Concavity in a coupling for the transverse-field Ising model on an open chain of four sites

The bonds ⟨ij⟩ are 1–2, 2–3, 3–4. With Pauli matrices, H = Σ J ZᵢZⱼ − Σ h Xᵢ. Bound the lowest eigenvalue E(h) over the whole range given, and at its midpoint the ground-state mean O of dH/dh, which is −Σ Xᵢ.
  (a) J = −1 on 2–3 and 2 elsewhere; 2 ≤ h ≤ 6
  (b) J = 1 on 2–3 and −2 elsewhere; 1 ≤ h ≤ 3

Bounds are rounded outwards (lower ones down, upper ones up). Percentages come from the rounded numbers as printed.

(a) No off-diagonal element is positive, so by Perron–Frobenius some ground state is nonnegative and has every symmetry. Up to the site permutation (1 4)(2 3), and flipping all spins, the amplitudes (with their weights) are ψ₁ on ↑↑↑↑ (2), ψ₂ on ↓↑↑↑ (4), ψ₃ on ↑↓↑↑ (4), ψ₄ on ↓↓↑↑ (2), ψ₅ on ↓↑↓↑ (2), ψ₆ on ↓↑↑↓ (2). The weight w counts the configurations that share an amplitude. H is symmetric for the squared norm Σ wψ², and ⟨H⟩ = Σ wψ(Hψ)/Σ wψ². On the amplitudes, H acts as
  (Hψ)₁ = 3ψ₁ − 2hψ₂ − 2hψ₃
  (Hψ)₂ = −hψ₁ − ψ₂ − hψ₄ − hψ₅ − hψ₆
  (Hψ)₃ = −hψ₁ + ψ₃ − hψ₄ − hψ₅ − hψ₆
  (Hψ)₄ = −2hψ₂ − 2hψ₃ + 5ψ₄
  (Hψ)₅ = −2hψ₂ − 2hψ₃ − 3ψ₅
  (Hψ)₆ = −2hψ₂ − 2hψ₃ − 5ψ₆

For any positive ψ, the lowest level is a weighted average of the entry-by-entry ratios Hψ/ψ, as the overlap of ψ with that nonnegative ground state shows. So the least ratio is a lower bound (Barta). Barta's bound at the two ends:
  at h = 2, ψ = (19, 31, 25, 16, 37, 54) gives Hψ = (−167, −283, −227, −144, −335, −494) and E ≥ −247/27 ≥ −9.15
  at h = 6, ψ = (32, 38, 35, 30, 41, 45) gives Hψ = (−780, −926, −853, −726, −999, −1101) and E ≥ −367/15 ≥ −24.47
A minimum of linear functions is concave, so in between E lies above the chord through these bounds: E ≥ −1.49 − 3.83h.

The trial state (8, 10, 9, 7, 11, 13) gives
  E ≤ [384 − 400 + 324 + 490 − 726 − 1690 + (−608 − 1560 − 1404 − 532 − 836 − 988)h]/(128 + 400 + 324 + 98 + 242 + 338) = (−1618 − 5928h)/1530,
so −16.810 ≤ E(4) ≤ −16.55. The midpoint's ground state is a trial state at both ends, so E(midpoint ± s) ≤ E(midpoint) ± sO. Thus (−24.47 + 16.55)/2 ≤ O ≤ (−16.55 + 9.15)/2, or −3.960 ≤ O ≤ −3.700. Numerically (uncertified) E(4) ≈ −16.559 and O ≈ −3.862, so the range is 6.7% of |O|.

(b) Now
  (Hψ)₁ = −3ψ₁ − 2hψ₂ − 2hψ₃
  (Hψ)₂ = −hψ₁ + ψ₂ − hψ₄ − hψ₅ − hψ₆
  (Hψ)₃ = −hψ₁ − ψ₃ − hψ₄ − hψ₅ − hψ₆
  (Hψ)₄ = −2hψ₂ − 2hψ₃ − 5ψ₄
  (Hψ)₅ = −2hψ₂ − 2hψ₃ + 3ψ₅
  (Hψ)₆ = −2hψ₂ − 2hψ₃ + 5ψ₆

Barta's bound at the two ends:
  at h = 1, ψ = (17, 11, 15, 48, 6, 5) gives Hψ = (−103, −65, −91, −292, −34, −27) and E ≥ −73/12 ≥ −6.09
  at h = 3, ψ = (16, 12, 14, 20, 10, 9) gives Hψ = (−204, −153, −179, −256, −126, −111) and E ≥ −64/5 = −12.8
The chord gives E ≥ −2.735 − 3.355h.

The trial state (9, 6, 8, 14, 5, 4) gives
  E ≤ [−486 + 144 − 256 − 1960 + 150 + 160 + (−504 − 768 − 1024 − 784 − 280 − 224)h]/(162 + 144 + 256 + 392 + 50 + 32) = (−2248 − 3584h)/1036,
so −9.445 ≤ E(2) ≤ −9.08. The ends then give (−12.8 + 9.08) ≤ O ≤ (−9.08 + 6.09), or −3.720 ≤ O ≤ −2.990. Numerically E(2) ≈ −9.097 and O ≈ −3.476, so the range is 21% of |O|.